Sharing out the kinetic energy in H₁₂¹¹⁺ as an eclipsed pentagonal dumbbell

Nucleus 1 (charge 1) is at (0,0,0.6); nucleus 2 (charge 1) is at (0,0,−0.6); nuclei 3–7 (charge 1) are at height z = 1.2, 0.85 from the z axis, at azimuths 0°, 72°, …, 288°; nuclei 8–12 (charge 1) are at height z = −1.2, 0.85 from the z axis, at azimuths 0°, 72°, …, 288°. They are held fixed. An electron in ℝ³, at distances r₁, …, r₁₂ from them, has H = −½Δ − 1/r₁ − … − 1/r₁₂ in atomic units. How well do fragments of fewer than 12 nuclei bound its ground energy E from below?

Bounds are rounded outwards (lower ones down, upper ones up). Gaps, and the percentages of them closed, come from the printed bounds.

The point group D₅h makes the sites within {1,2} and {3–12} equivalent. The distances are
site | to 1,2 | to 3–12
1 | 1.2 | 1.04 (×5), 1.99 (×5)
3 | 1.04, 1.99 | 0.999 (×2), 1.62 (×2), 2.4, 2.60 (×2), 2.89 (×2)

If H is an average of Hamiltonians with charges on fewer sites, E is at least the average of their ground energies, since H's ground state is a trial state for each of these fragments. If each fragment's weight is shared among its images under D₅h, it's enough to match the total charges 2 on {1,2} and 10 on {3–12}. Single atoms do best with charge 12 each and the weights 1/6 and 5/6, which gives E ≥ −72. For more sites, a search with linear programs picks weights, and charges in steps of 0.5. Beyond pairs it skips some sets of sites, favouring the most spread out. Pairs are certified in spheroidal coordinates, larger fragments by Birman–Schwinger.

With nearest-neighbour pairs:
−½Δ − 6/r₁ − 6/r₃ (sites 1.04 apart) ≥ −24.13, weight 1/3
−½Δ − 6/r₃ − 6/r₄ (sites 0.999 apart) ≥ −24.44, weight 2/3
The charges add up: (1/3)(6) = 2 on {1,2}; (1/3)(6) + (2/3)(12) = 10 on {3–12}. So E ≥ −(1/3)(24.13) − (2/3)(24.44) ≥ −24.34.

With all pairs:
−½Δ − 6/r₁ − 6/r₈ (sites 1.99 apart) ≥ −21.03, weight 1/3
−½Δ − 6/r₃ − 6/r₁₀ (sites 2.89 apart) ≥ −20.08, weight 2/3
The charges add up: (1/3)(6) = 2 on {1,2}; (1/3)(6) + (2/3)(12) = 10 on {3–12}. So E ≥ −(1/3)(21.03) − (2/3)(20.08) ≥ −20.40.

With triples:
−½Δ − 4/r₁ − 4/r₈ − 4/r₁₀ (sites 1.99, 1.99, 1.62 apart) ≥ −12.73, weight 1/2
−½Δ − 4/r₃ − 4/r₅ − 4/r₁₁ (sites 1.62, 2.89, 2.60 apart) ≥ −12.31, weight 1/2
The charges add up: (1/2)(4) = 2 on {1,2}; (1/2)(8) + (1/2)(12) = 10 on {3–12}. So E ≥ −(1/2)(12.73) − (1/2)(12.31) ≥ −12.52.

With quadruples:
−½Δ − 3.5/r₁ − 3.5/r₂ − 3.5/r₃ − 3.5/r₁₀ (sites 1.2, 1.04, 1.99, 1.99, 1.04, 2.89 apart) ≥ −14.80, weight 1/6
−½Δ − 2.5/r₁ − 2.5/r₃ − 3/r₉ − 3/r₁₁ (sites 1.04, 1.99, 1.99, 2.60, 2.89, 1.62 apart) ≥ −9.05, weight 1/3
−½Δ − 3/r₃ − 3/r₅ − 3/r₉ − 3/r₁₁ (sites 1.62, 2.60, 2.89, 2.60, 2.60, 1.62 apart) ≥ −9.06, weight 1/2
The charges add up: (1/6)(7) + (1/3)(2.5) = 2 on {1,2}; (1/6)(7) + (1/3)(8.5) + (1/2)(12) = 10 on {3–12}. So E ≥ −(1/6)(14.80) − (1/3)(9.05) − (1/2)(9.06) ≥ −10.02.

All 12 nuclei together, with 17 Sturmian shells each, give −8.3708 ≤ E ≤ −8.3677 in 3.4 s. Gaps are measured from −8.3677.
fragments | site sets tried | lower | gap/(−E) | previous gap closed | added time
atoms | 2 | −72 | 760% | – | –
nearest-neighbour pairs | 2 | −24.34 | 191% | 75% | 0.2 s
all pairs | 8 | −20.40 | 144% | 25% | 0.7 s
triples | 7 | −12.52 | 50% | 65% | 10 s
quadruples | 10 | −10.02 | 20% | 60% | 23 s

By weight, the chosen pairs are 2.59 apart, against 1.89 over all 66 pairs. Searching again without one pair and its equivalents takes −20.40 to −20.60 for {1,8} and −20.55 for {3,10}. The pair bound lets each fragment choose its own state, with these uncertified moments:
state | ⟨−½Δ⟩ | ⟨1/r⟩ at 1,2 | ⟨1/r⟩ at 3–12
{1,8}, charges 6, 6 | 18.0 | 3.25 | 3.25
{3,10}, charges 6, 6 | 18.0 | – | 3.17
all 12 | 1.4 | 1.23 | 0.727
On average they pay 18.0 of kinetic energy for 38.4 of attraction, where the real state pays 1.4 for 9.8.

The nuclei repel by at least 41.04, so the −24.34 from nearest-neighbour pairs, unlike the atoms' bound, puts this geometry above −0.5, the energy of hydrogen and 11 distant bare nuclei.